The order of the low levels of BeHe₂⁶⁺ (line with spacings R and 2R, R = 1 bohr)

Two electrons move in the continuum around fixed nuclei: Be, He(1) and He(2) lie on a line in that order, with spacings R and 2R, where R = 1. In atomic units Ĥ = h₁ + h₂ + 1/r₁₂, with h = −∇²/2 − 4/r_Be − 2/r_He(1) − 2/r_He(2). Energies omit the nuclear repulsion, 8/1 + 4/2 + 8/3 ≈ 12.667. The point group is C∞v, of whose rotations about the z axis only multiples of 45° are used to sort the states. Levels are numbered 1¹Σ⁺, 2¹Σ⁺, … in each sector. How much of their order can be proved?

Bounds are rounded outwards (lower ones down, upper ones up). Gaps come from the printed numbers.

The states of h below −1.38 are counted by the eigenvalues above 1 of its Birman–Schwinger kernel. Expanding that in 1950 Sturmians, with a bound on the rest, shows that eigenvalue number 34 is at most 0.984, so there are only 33: 11×σ + 7×π + 3×δ + φ. Gaussian orbitals |i⟩ approximate those, and 4×σ + 2×π more allow for correlation. Bounds on their residuals prove h ≥ Σ eᵢ|i⟩⟨i| − 1.38(1 − P), where P projects on all 41. These are the main ones used below, with their radius about the centre of charge, their mean inverse distance from each kind of centre (which shows where they sit) and their e:

orbital | √⟨r²⟩ | ⟨1/r_Be⟩ | ⟨1/r_He(1)⟩ | ⟨1/r_He(2)⟩ | e
1σ | 1.05 | 3.95 | 1.07 | 0.34 | −10.762
2σ | 0.745 | 1.23 | 2.32 | 0.48 | −6.338
3σ | 1.96 | 0.41 | 0.61 | 1.89 | −4.412
1π | 1.32 | 1.11 | 0.93 | 0.37 | −4.321
4σ | 1.9 | 1.08 | 0.65 | 0.34 | −3.735

Without repulsion a configuration has its bare energy, the sum of its e. A state with an electron outside P is only known to lie above −10.762 − 1.38 = −12.142, a ceiling on every bound from these orbitals. Bazley's projection restores part of the repulsion: by Cauchy–Schwarz, 1/r₁₂ is at least the operator that is (Q r₁₂ Q)⁻¹ on a set Q of configurations and 0 elsewhere, so that replacement lowers every level. Here Q holds all 1681 products, and the true Ĥ in the same space gives upper bounds (32 s). Each gap is relative to the level's distance below the one-electron ion at −10.727.

level | leading configuration (uncertified) | its bare energy | lower | upper | gap
1¹Σ⁺ | (1σ)² 97% | −10.762 − 10.762 = −21.524 | −19.431 | −19.157 | 3.3%
1³Σ⁺ | 1σ 2σ 99% | −10.762 − 6.338 = −17.100 | −16.161 | −16.105 | 1.0%
2¹Σ⁺ | 1σ 2σ 95% | −10.762 − 6.338 = −17.100 | −15.964 | −15.847 | 2.3%
2³Σ⁺ | 1σ 3σ 98% | −10.762 − 4.412 = −15.174 | −14.785 | −14.738 | 1.2%
3¹Σ⁺ | 1σ 3σ 97% | −10.762 − 4.412 = −15.174 | −14.772 | −14.720 | 1.3%
1³Π | 1σ 1π 96% | −10.762 − 4.321 = −15.083 | −14.170 | −14.110 | 1.8%
1¹Π | 1σ 1π 93% | −10.762 − 4.321 = −15.083 | −14.090 | −14.004 | 2.6%
3³Σ⁺ | 1σ 4σ 96% | −10.762 − 3.735 = −14.497 | −13.705 | −13.650 | 1.9%
4¹Σ⁺ | 1σ 4σ 90% | −10.762 − 3.735 = −14.497 | −13.624 | −13.536 | 3.1%

The same calculation puts every other level at −13.174 or above, so exactly 4·1 + 1·2 + 3·3 + 1·6 = 21 states lie lower, counting each level's spin and spatial degeneracy. The proved order is 1¹Σ⁺ < 1³Σ⁺ < 2¹Σ⁺ < {2³Σ⁺, 3¹Σ⁺} < 1³Π < 1¹Π < 3³Σ⁺ < 4¹Σ⁺, with overlapping enclosures in braces.

Separate Temple–Lehmann bounds with correlated Gaussians narrow 1¹Σ⁺ to [−19.1719699, −19.1719593], 1³Σ⁺ to [−16.108219, −16.108043], 2¹Σ⁺ to [−15.85550, −15.85517], 3¹Σ⁺ to [−14.72251, −14.72179] and 1³Π to [−14.115372, −14.114395]. That sharpens the order to 1¹Σ⁺ < 1³Σ⁺ < 2¹Σ⁺ < 2³Σ⁺ < 3¹Σ⁺ < 1³Π < 1¹Π < 3³Σ⁺ < 4¹Σ⁺.

Where one configuration makes up at least half of both a triplet and a singlet of the same symmetry, the best of these enclosures test Hund's rule. The means are those of the pure configuration in each spin:

configuration | levels | ⟨r₁₂⟩ | ⟨1/r₁₂⟩ | singlet − triplet | lower level
1σ 2σ | 1³Σ⁺, 2¹Σ⁺ | 1.17, 1.07 | 0.980, 1.26 | [0.252543, 0.253049] | triplet
1σ 3σ | 2³Σ⁺, 3¹Σ⁺ | 2.78, 2.77 | 0.400, 0.417 | [0.01549, 0.06321] | triplet
1σ 1π | 1³Π, 1¹Π | 1.21, 1.13 | 0.989, 1.16 | [0.024395, 0.111372] | triplet
1σ 4σ | 3³Σ⁺, 4¹Σ⁺ | 1.41, 1.37 | 0.852, 1.03 | [0.026, 0.169] | triplet